Two coupled potential curves

(a) A particle on the line with two internal states has H = −d²/dx² + [[V₁, C], [C, V₂]] (ħ²/2m = 1), with V₁ = x² + x, V₂ = x² − 6x + 1 and C = 3x. Enclose its lowest energy E₀.
(b) As in (a), with V₁ = x² + 2x.
(c) As in (a), with V₁ = x² + 4x.

Bounds are rounded outwards (lower ones down, upper ones up). Gaps and percentages come from the rounded numbers as printed.

(a) Each channel obeys −d²/dx² ≥ W′ − W² with a W of its own. So with Uᵢ = Vᵢ + Wᵢ′ − Wᵢ², H ≥ E if U₁ > E and (U₁ − E)(U₂ − E) ≥ C² everywhere.

Take W₁ = W₂ = x/2 − 2, and E = −57/5. Then
  U₁ − E = 3x²/4 + 3x + 79/10 = (3/4)(x + 2)² + 49/10
  U₂ − E = 3x²/4 − 4x + 89/10
  (U₁ − E)(U₂ − E) − C² = 9x⁴/16 − 3x³/4 − 42x²/5 − 49x/10 + 7031/100 = (9/16)(x² − 2x/3 − 28/3)² + (37/20)(x − 119/37)² + 4021/1850
so E₀ ≥ −57/5 = −11.4.

Take W₁ = x/4 − 1 and W₂ = 7x/8 − 25/8, and E = −11. Then
  U₁ − E = 15x²/16 + 3x/2 + 41/4 = (15/16)(x + 4/5)² + 193/20
  U₂ − E = 15x²/64 − 17x/32 + 199/64
  (U₁ − E)(U₂ − E) − C² = 225x⁴/1024 − 75x³/512 − 4587x²/1024 − 25x/32 + 8159/256 = (225/1024)(x² − x/3 − 34/3)² + (61/128)(x − 625/244)² + 65167/124928
so E₀ ≥ −11.

Upper bound. Put exp(−a(x − bᵢ)²/2) in channel i, with overlap exp(−a(b₁ − b₂)²/4). For a = 1, b₁ = 7/2 and b₂ = 7/2, the channels' energies are 1/2 + 1/2 + 63/4 = 67/4 and 1/2 + 1/2 − 31/4 = −27/4, and their coupling is 21/2. So E₀ ≤ 5 − √((47/4)² + 441/4) = 5 − √3973/4 < −10.7579.

So −11.0000 ≤ E₀ ≤ −10.7579, a gap of 24% of the height above the lower adiabatic curve's minimum (1.00). Numerically (uncertified) E₀ ≈ −10.76104. On the same scale the lower bounds −11.4000 and −11.0000 miss it by 64% and 24%, and the upper by 0.31%.

(b) Take W₁ = W₂ = x/2 − 3/2, and E = −11. Then
  U₁ − E = 3x²/4 + 7x/2 + 37/4 = (3/4)(x + 7/3)² + 31/6
  U₂ − E = 3x²/4 − 9x/2 + 41/4
  (U₁ − E)(U₂ − E) − C² = 9x⁴/16 − 3x³/4 − 81x²/8 − 23x/4 + 1517/16 = (x − 11/3)²[(9/16)(x + 3)² + 162/83] + (4/83)(x + 13/4)²
so E₀ ≥ −11.

Take W₁ = x/4 − 3/4 and W₂ = 7x/8 − 3, and E = −53/5. Then
  U₁ − E = 15x²/16 + 19x/8 + 823/80 = (15/16)(x + 19/15)² + 527/60
  U₂ − E = 15x²/64 − 3x/4 + 139/40
  (U₁ − E)(U₂ − E) − C² = 225x⁴/1024 − 75x³/512 − 5235x²/1024 + 43x/80 + 114397/3200 = (225/1024)(x² − x/3 − 12)² + (35/256)(x − 781/175)² + 310329/224000
so E₀ ≥ −53/5 = −10.6.

For a = 1, b₁ = 7/2 and b₂ = 7/2, the channels' energies are 1/2 + 1/2 + 77/4 = 81/4 and 1/2 + 1/2 − 31/4 = −27/4, and their coupling is 21/2. So E₀ ≤ 27/4 − √((27/2)² + 441/4) = 27/4 − 3√130/2 < −10.35263.

So −10.60000 ≤ E₀ ≤ −10.35263, a gap of 25% of the height above the lower adiabatic curve's minimum (1.00). Numerically (uncertified) E₀ ≈ −10.352753. On the same scale the lower bounds −11.00000 and −10.60000 miss it by 65% and 25%, and the upper by 0.012%.

(c) Take W₁ = W₂ = x/3 − 1, and E = −21/2. Then
  U₁ − E = 8x²/9 + 14x/3 + 59/6 = (8/9)(x + 21/8)² + 89/24
  U₂ − E = 8x²/9 − 16x/3 + 65/6
  (U₁ − E)(U₂ − E) − C² = 64x⁴/81 − 16x³/27 − 419x²/27 − 17x/9 + 3835/36 = (x − 7/2)²[(64/81)(x + 25/8)² + 53/81] + (x − 307/162)² + 2621/6561
so E₀ ≥ −21/2 = −10.5.

Take W₁ = 0 and W₂ = 3x/4 − 5/2, and E = −81/8. Then
  U₁ − E = x² + 4x + 81/8 = (x + 2)² + 49/8
  U₂ − E = 7x²/16 − 9x/4 + 45/8
  (U₁ − E)(U₂ − E) − C² = 7x⁴/16 − x³/2 − 1017x²/128 − 9x/32 + 3645/64 = (7/16)(x² − 4x/7 − 21/2)² + (985/896)(x − 2478/985)² + 6939/3940
so E₀ ≥ −81/8 = −10.125.

For a = 1, b₁ = 7/2 and b₂ = 7/2, the channels' energies are 1/2 + 1/2 + 105/4 = 109/4 and 1/2 + 1/2 − 31/4 = −27/4, and their coupling is 21/2. So E₀ ≤ 41/4 − √(17² + 441/4) = 41/4 − √1597/2 < −9.731.

So −10.125 ≤ E₀ ≤ −9.731, a gap of 39% of the height above the lower adiabatic curve's minimum (1.00). Numerically (uncertified) E₀ ≈ −9.7385. On the same scale the lower bounds −10.500 and −10.125 miss it by 76% and 39%, and the upper by 0.75%.